Ising star of seven spins with a mode that stretches one bond

With Pauli matrices X, Y, Z, and no cut-off on the quanta, whose energy is the unit,
H = h + a†a + gV(a + a†), g = 0.8,
h = 0.5(X₁ + X₂ + X₃ + X₄ + X₅ + X₆ + X₇) + 0.25(Z₁Z₂ + Z₁Z₃ + Z₁Z₄ + Z₁Z₅ + Z₁Z₆ + Z₁Z₇),
V = Z₁Z₂.
Enclose the lowest energy E.

Bounds are rounded outwards (lower ones down, upper ones up). Gaps come from the printed numbers.

h has the lowest level −3.6986. With |A|² = A†A, dropping |a + gV|² leaves h − 0.64V² ≥ −4.339, where
V² = 1.
The bound ignores the commutators
C = [h, V] = −i(Y₁Z₂ + Z₁Y₂),
D = [V, C] = −2(X₁ + X₂),
C†C = 2 + 2X₁X₂.

Eigenstates have ⟨[H, Va]⟩ = ⟨(C − V)a − gV²⟩ = 0. Adding cg times this and its adjoint turns the square into |a + g(1 − c)V − gcC|², and leaves h − g²[(1 + c²)V² − c(1 − c)D + c²C†C]. Its lowest level, a lower bound on E for any c, is at least −4.169 at c = 0.1, −4.125 at 0.15, −4.109 at 0.2, −4.118 at 0.25 and −4.154 at 0.3 (near the best of eleven values tried, 70 ms in all). For c = 0.2 the operator is
h − 0.6656V² + 0.1024D − 0.0256C†C = −0.7168 + 0.2952(X₁ + X₂) + 0.5(X₃ + X₄ + X₅ + X₆ + X₇) − 0.0512X₁X₂ + 0.25(Z₁Z₂ + Z₁Z₃ + Z₁Z₄ + Z₁Z₅ + Z₁Z₆ + Z₁Z₇).

The adiabatic bound works with the coordinate q = (a + a†)/2 instead. The zero-point energy of an oscillator of frequency κ gives a†a ≥ (1 − κ²)q² − (1 − κ)/2, and what is left can be minimized at each q. The lowest level of h + 1.6qV is concave in q, so it lies above its chords, and its slope is at most 1.6 in size. At q = −1, −0.8, …, 1 it is at least −4.403, −4.144, −3.918, −3.748, −3.666, −3.699, −3.835, −4.04, −4.287, −4.557, −4.842. With κ = 0.35 the worst piece is −3.477 − 1.35q + 0.8775q² − 0.325, at q ≈ 0.769, so E ≥ −4.322. A finer grid gives −4.320 at κ = 0.4, and a coherent state at q = 0.65 gives E ≤ −3.929.

Ritz gives −3.935 with 1 quantum, −3.998 with 2 and −4.01882 with 4. From below, E ≥ x if every 128×128 pivot Fₙ = h + n − x − (n + 1)g²VFₙ₊₁⁻¹V is positive, where a completed square shows Fₙ ≥ n/2 for large n. With that and Ritz at 16 quanta, E is in [−4.0194058, −4.0194057] (0.3 s). Relative to the shift from h's level (≈ 0.321) the gaps are 100% (square), 28% (commutator) and 94% (adiabatic).

uncertified means | h | D | C†C
lowest level at c = 0 | −3.70 | 3.54 | 3.67
at c = 0.2 | −3.68 | 3.21 | 3.55
Ritz state, with ⟨a†a⟩ ≈ 0.31 | −3.53 | 2.50 | 3.53

As g varies, with the lower bounds on the left:
g | square | commutator (c) | adiabatic (κ) | E | coherent state
0.2 | −3.739 | −3.724 (0.2) | −3.777 (0.9) | [−3.715, −3.714] | −3.702
0.4 | −3.859 | −3.799 (0.2) | −3.899 (0.75) | [−3.767, −3.766] | −3.716
0.6 | −4.059 | −3.926 (0.2) | −4.075 (0.55) | [−3.862, −3.861] | −3.770
0.8 | −4.339 | −4.109 (0.2) | −4.320 (0.4) | [−4.020, −4.019] | −3.929
1.2 | −5.139 | −4.708 (0.15) | −5.064 (0.2) | [−4.636, −4.635] | −4.607
1.6 | −6.259 | −5.721 (0.1) | −6.153 (0.1) | [−5.685, −5.684] | −5.676